Consistent marginals for the bond-alternating XXZ chain

Each cell n ∈ ℤ has two spins ½, with Pauli matrices (Xₙ, Yₙ, Zₙ) and (X′ₙ, Y′ₙ, Z′ₙ), and

H = Σₙ [XₙX′ₙ + YₙY′ₙ + ZₙZ′ₙ + X′ₙXₙ₊₁ + Y′ₙYₙ₊₁ − 0.5 Z′ₙZₙ₊₁].

Bound the ground-state energy per cell, e, by requiring a cluster's density matrix to look translation invariant.

Gaps and percentages come from the printed, rounded numbers, unless stated otherwise.

On the consecutive sites 1, 1′, 2, 2′, 3 (written 1…3), sharing each term equally among its copies gives

K = (1/2) (X₁X′₁ + X₂X′₂ + Y₁Y′₁ + Y₂Y′₂ + Z₁Z′₁ + Z₂Z′₂ + X′₁X₂ + X′₂X₃ + Y′₁Y₂ + Y′₂Y₃) − (1/4) (Z′₁Z₂ + Z′₂Z₃),

whose translates add up to H. The sectors of K begin at −3.33612 for even parity of the number of steps down from all spins up and −3.33612 for odd. So e ≥ −3.3362 (bounds are verified and rounded outwards). Averaged over translations, the true state has the same reduced density matrix (marginal) on sites 1, 1′, 2 and on 2, 2′, 3, and minimizing ⟨K⟩ under that condition raises the bound to −3.2821. To see what matters, each row below requires one more operator to have the same mean on all its copies in the cluster. Each was picked for its gain and simplicity, from up to 13 tried at that step.

operator | copies' means in the previous optimal density matrix | e ≥ | part of the full gain so far | lost if only this row is dropped (from unrounded values)
ZₙZ′ₙ | −0.94, −0.80 | −3.2862 | 92% | 57%
XₙXₙ₊₁ | 0.270, 0.296 | −3.2857 | 93% | 4%
Y′ₙYₙ₊₁ | −0.259, −0.287 | −3.2853 | 94% | 4%
Z′ₙZₙ₊₁ | 0.003, 0.041 | −3.2847 | 95% | 4%
ZₙZₙ₊₁ | −0.104, −0.088 | −3.2831 | 98% | 3%

The multipliers of these conditions add terms that cancel between translates. Rounded, they give the certificate

K′ = 0.5 X₁X′₁ + 0.5 X₂X′₂ + 0.5 Y₁Y′₁ + 0.5 Y₂Y′₂ − 0.2 Z₁Z′₁ + 1.2 Z₂Z′₂ + 0.5 X′₁X₂ + 0.5 X′₂X₃ + 0.6 Y′₁Y₂ + 0.4 Y′₂Y₃ − 0.5 Z′₁Z₂ − 0.1 X₁X₂ + 0.1 X₂X₃ − 0.2 Z₁Z₂ + 0.2 Z₂Z₃.

The sectors of K′ begin at −3.2844 for even parity and −3.2844 for odd. So e ≥ −3.2844. The last row's −3.2831 uses the multipliers before rounding, and the full −3.2821 uses all the conditions, in separate certificates.

Matrix-product states of bond dimension χ give e ≤ −3.131 (χ = 2), −3.243 (χ = 4) and −3.2447 (χ = 8 to 32). The best product state found has −2.0000, so the correlation energy is about 1.2447. The table's three lower bounds impose no condition, equal means for the terms of H, and equal marginals. The gap from the third to −3.2447 is given relative to the correlation energy.

best cluster tried of each length | states | no condition | terms of H | marginals | gap | time
1, 1′, 2 | 8 | −3.410 | −3.410 | −3.410 | 13% | 0.3 s
1…2′ | 16 | −3.410 | −3.410 | −3.410 | 13% | 0.01 s
1…3 | 32 | −3.3362 | −3.283 | −3.2821 | 3.0% | 0.02 s
1′…4 | 64 | −3.303 | −3.280 | −3.280 | 2.8% | 0.03 s
1…4 | 128 | −3.307 | −3.256 | −3.2543 | 0.77% | 0.09 s
1…4′ | 256 | −3.310 | −3.256 | −3.2543 | 0.77% | 0.9 s

Hence −3.2543 ≤ e ≤ −3.2447. The lower bound comes from the marginals on sites 1…4, by a separate certificate that is not printed. On sites 1…4′, operators outside H close 15% of the gap left at −3.256.

uncertified mean | optimum on 5 spins | on 8 | trial state
XₙX′ₙ | −0.932 | −0.938 | −0.943
YₙY′ₙ | −0.932 | −0.938 | −0.943
ZₙZ′ₙ | −0.870 | −0.885 | −0.897
X′ₙXₙ₊₁ | −0.272 | −0.241 | −0.221
Y′ₙYₙ₊₁ | −0.272 | −0.241 | −0.221
Z′ₙZₙ₊₁ | 0.010 | 0.023 | 0.037
XₙXₙ₊₁ | 0.280 | 0.247 | 0.228
ZₙZₙ₊₁ | −0.087 | −0.081 | −0.085

The optimum has entropy 1.00 bits on sites 1…3 but 1.20 on 1, 1′, 2, a drop that no translation-invariant state can have. On 1…4′ the drop is 0.40 bits.

With coefficient g on O = Z′ₙZₙ₊₁, equal marginals within sites 1…4 and freshly optimized trial states with χ ≤ 16 give:

g | e ≥ | e ≤ | product state | gap | ⟨O⟩ at the optimum | in the trial state
−0.25 | −3.259 | −3.244 | −2.000 | 1.2% | −0.056 | −0.034
−0.5 | −3.2543 | −3.2447 | −2.0000 | 0.77% | 0.023 | 0.037
−0.75 | −3.2695 | −3.2626 | −2.0000 | 0.55% | 0.100 | 0.107
−1 | −3.3047 | −3.2980 | −2.0000 | 0.52% | 0.183 | 0.177
−1.5 | −3.443 | −3.423 | −2.500 | 2.2% | 0.375 | 0.326